Young-diagram inequalities for the SU(4) cross-coupled ladder

For each n ∈ ℤ, the sites aₙ and bₙ have four states (colours), P swaps two sites, and

H = Σₙ [2 [P(aₙ, aₙ₊₁) + P(bₙ, bₙ₊₁) + P(aₙ, bₙ₊₁) + P(bₙ, aₙ₊₁)] + P(aₙ, bₙ)].

Bound the ground-state energy per cell, e, in exact rationals.

Bounds are rounded outwards (lower ones down, upper ones up), but values after ≈ are rounded to the nearest. The gap and percentages come from the printed bounds.

Averaged over n, let x = ⟨P(aₙ, aₙ₊₁) + P(bₙ, bₙ₊₁)⟩/2, y = ⟨P(aₙ, bₙ)⟩ and z = ⟨P(aₙ, bₙ₊₁) + P(bₙ, aₙ₊₁)⟩/2, so that e = 4x + y + 4z. A block here is two groups of sites, with one coupling inside each and one between them. The sum P(A) of all swaps in a group equals Σ(column − row) over the boxes of its Young diagram, which has at most four rows and is written by row lengths. The swaps across are P(A; B) = P(A ∪ B) − P(A) − P(B), and α⊗β → γ gives the diagrams of A, B and A ∪ B. A block's lowest level, averaged over its images under the lattice's symmetries, is a linear inequality on the means, and a linear program combines these.

Single bonds give x ≥ −1, y ≥ −1 and z ≥ −1, so e ≥ −4 − 1 − 4 = −9. Such blocks of three or four gain nothing in x, y and z alone.

Blocks of five sites:
- P(a₁, b₁, a₃; a₂, b₂) is least for [21]⊗[11] → [2111], at −5 − 0 + 1 = −4, so x + z ≥ −4/3 (the last optimum had −2).
Then e = 4(x + z) + y ≥ −16/3 − 1 = −19/3 ≈ −6.3333. An optimal point is x = −2/3, y = −1, z = −2/3.

Blocks of six sites:
- P(a₁, b₁, a₃, b₃; a₂, b₂) is least for [211]⊗[2] → [2211], at −5 + 2 − 1 = −4, tied with [22]⊗[11] → [2211], [22]⊗[2] → [222] and [31]⊗[11] → [3111], so x + z ≥ −1 (was −4/3).
Then e = 4(x + z) + y ≥ −4 − 1 = −5. An optimal point is x = −2/3, y = −1, z = −1/3.

All two-group blocks of up to six among seven consecutive sites (ordered a₁, b₁, a₂, …), with 7 unknowns, stay at −5.

From above, take products of antisymmetrized blocks. A swap is −1 inside one, and between blocks its mean is the chance of equal colours. Periods of 1, 2, 3 and 4 cells were searched.
- Single sites, repeated every two cells: give colour 1 to a₁, colour 2 to b₁, colour 3 to a₂ and colour 4 to b₂. Then x = 0, y = 0 and z = 0, so e ≤ 0.
- Pairs, repeated every two cells: antisymmetrize b₁a₂ in colours {1, 2} and b₂a₃ in colours {3, 4}. Then x = 0, y = 0 and z = (−2×1 + 2×1/2)/4 = −1/4, so e ≤ −1.
- Up to four sites, repeated every two cells: antisymmetrize a₁b₁a₂b₂ in a singlet. Then x = (−2×1 + 2×1/4)/4 = −3/8, y = −1 and z = (−2×1 + 2×1/4)/4 = −3/8, so e ≤ −4.

Numerically, weighted clusters of 8 sites certify e ≥ −5.00001 (2 s), and a matrix-product state of bond dimension 32 certifies e ≤ −4.300 (4 s). The gap between the rational bounds −5 and −4 is 1.00, about 15% of the best upper bound's depth below the infinite-temperature energy of 2.25.

The matrix-product state has x = −0.412, y = −1.000 and z = −0.413 (uncertified).